¹⁹F in the d5/2–s1/2 shell model with a Gaussian force

¹⁹F is modelled as one proton and two neutrons outside an inert ¹⁶O core, in the finite basis of the orbits 0d5/2 and 1s1/2 at ε = 0 and 0.9 MeV. They interact only through the force v exp(−r₁₂²/(0.6 b)²), for oscillator orbitals of length b, with v = −60, −60, 12 and 12 MeV in triplet-even, singlet-even, triplet-odd and singlet-odd states. Bound the ground-state energy E, the lowest of 34 levels.

Bounds are rounded outwards (lower ones down, upper ones up). Gaps come from the printed numbers.

Diagonal elements of the interaction V, in MeV:
d5/2–d5/2, J = 0…5: −1.99, −1.05, −0.47, −0.71, −0.23, −1.36
d5/2–s1/2, J = 2, 3: −0.43, −1.19 (T = 0) and −0.68, 0.09 (T = 1)
s1/2–s1/2, J = 0, 1: −1.68, −1.68
Between J = 0 pairs in d5/2, s1/2, V ≈ [−1.99, −0.66; −0.66, −1.68].

Average over all determinants of protons (d5/2)¹, neutrons (d5/2)². Pair counts times means of the unrounded V, isospin 0 then 1, are (7/6)·(−1.101) + (11/6)·(−0.426) for d5/2–d5/2. With Σε = 0, this centroid gives E ≤ −2.06.

H is the sum over 3 pairs of V + (ε₁ + ε₂)/2, whose lowest eigenvalues, with their (J, T), are at least −2.283 (0, 1), −1.391 (1, 0), −1.363 (5, 0) and −1.328 (3, 0). So E ≥ 3·(−2.283) ≥ −6.85.

Minimizing ⟨H⟩ over two-body density matrices that obey necessary conditions gives a lower bound. Coupled to good angular momentum, the matrix has 16 entries, with ⟨T²⟩ ≥ 3/4. D, Q and G require ⟨O†O⟩ ≥ 0 for O = aa, a†a† and a†a, and T1 and T2 require ⟨O†O + OO†⟩ ≥ 0 for a†a†a† and a†a†a, in blocks labelled by the rank and isospin of O. Where a row's optimum clearly violates a block not yet imposed, one is named.
conditions | blocks, largest size | E ≥ | gap | violated eigenvalue | time
D | 8, 2 | −6.85 | 94% | G(1, 0): −0.21 | 10 ms
DQ | 16, 2 | −6.85 | 94% | G(1, 0): −0.21 | 10 ms
DG | 20, 3 | −5.50 | 39% | T2(5/2, 1/2): −0.059 | 20 ms
DQG | 28, 3 | −5.50 | 39% | T2(5/2, 1/2): −0.059 | 30 ms
+T1 | 40, 6 | −5.50 | 39% | T2(5/2, 1/2): −0.059 | 40 ms
+T2 | 55, 18 | −5.31 | 32% | – | 90 ms
From above, Hartree–Fock (60 ms) gives −3.47 and diagonalization (34 states, 6 ms) gives −4.53. So −5.31 ≤ E ≤ −4.53 MeV, with the lower bound from the +T2 row, whose own certificate isn't printed. Gaps to that upper bound are shares of 2.47 MeV, the trial state's gain below the centroid.

In the trial state, the DQG certificate's squares make up its gap of 0.97 MeV (G 60%, D 40%). Of its 12 G blocks, these matter most. Listed, from unrounded values, are the lowest eigenvalue at the DQ optimum, the MeV lost if the block is dropped, its squares' value in the trial state, and the main transitions in its leading square.
block | eigenvalue | loss | value | transitions
(2, 0) | −0.16 | 0.089 | 0.09 | 68% s1/2→d5/2, 32% d5/2→s1/2
(3, 0) | −0.21 | 0.060 | 0.43 | 60% d5/2→d5/2, 28% s1/2→d5/2, 12% d5/2→s1/2

The orbits' occupations (uncertified), and the number of pairs in the fullest J = 0 isotriplet, with I the total spin:
optimum | d5/2 | s1/2 | pairs | ⟨I²⟩
DQ | 2.51 | 0.49 | 3.00 | −22.3
DQG | 2.62 | 0.38 | 1.57 | 8.5
+T1 | 2.62 | 0.38 | 1.57 | 8.5
+T2 | 2.55 | 0.45 | 1.52 | 0.7
Hartree–Fock | 2.68 | 0.32 | 0.41 | 16.1
diagonalization | 2.76 | 0.24 | 1.04 | 8.8

Neighbouring nuclei, with the same H, have these two lower bounds and upper bound:
nucleus | DQG | +T2, proton number fixed exactly | E ≤
¹⁸F | −2.19 | −2.19 | −2.18
¹⁹F | −5.50 | −4.78 | −4.53
²⁰F | −8.36 | −6.78 | −5.72
²¹F | −10.80 | −8.64 | −8.29
For ¹⁹F itself, fixing the proton number sharpens the result to E ≥ −4.78 MeV. Removing a neutron from ¹⁹F changes E by 2.34 to 2.60 MeV. E(¹⁸F) + E(²⁰F) − 2E(¹⁹F) is between 0.09 and 1.66, so ¹⁹F lies below its neighbours' mean.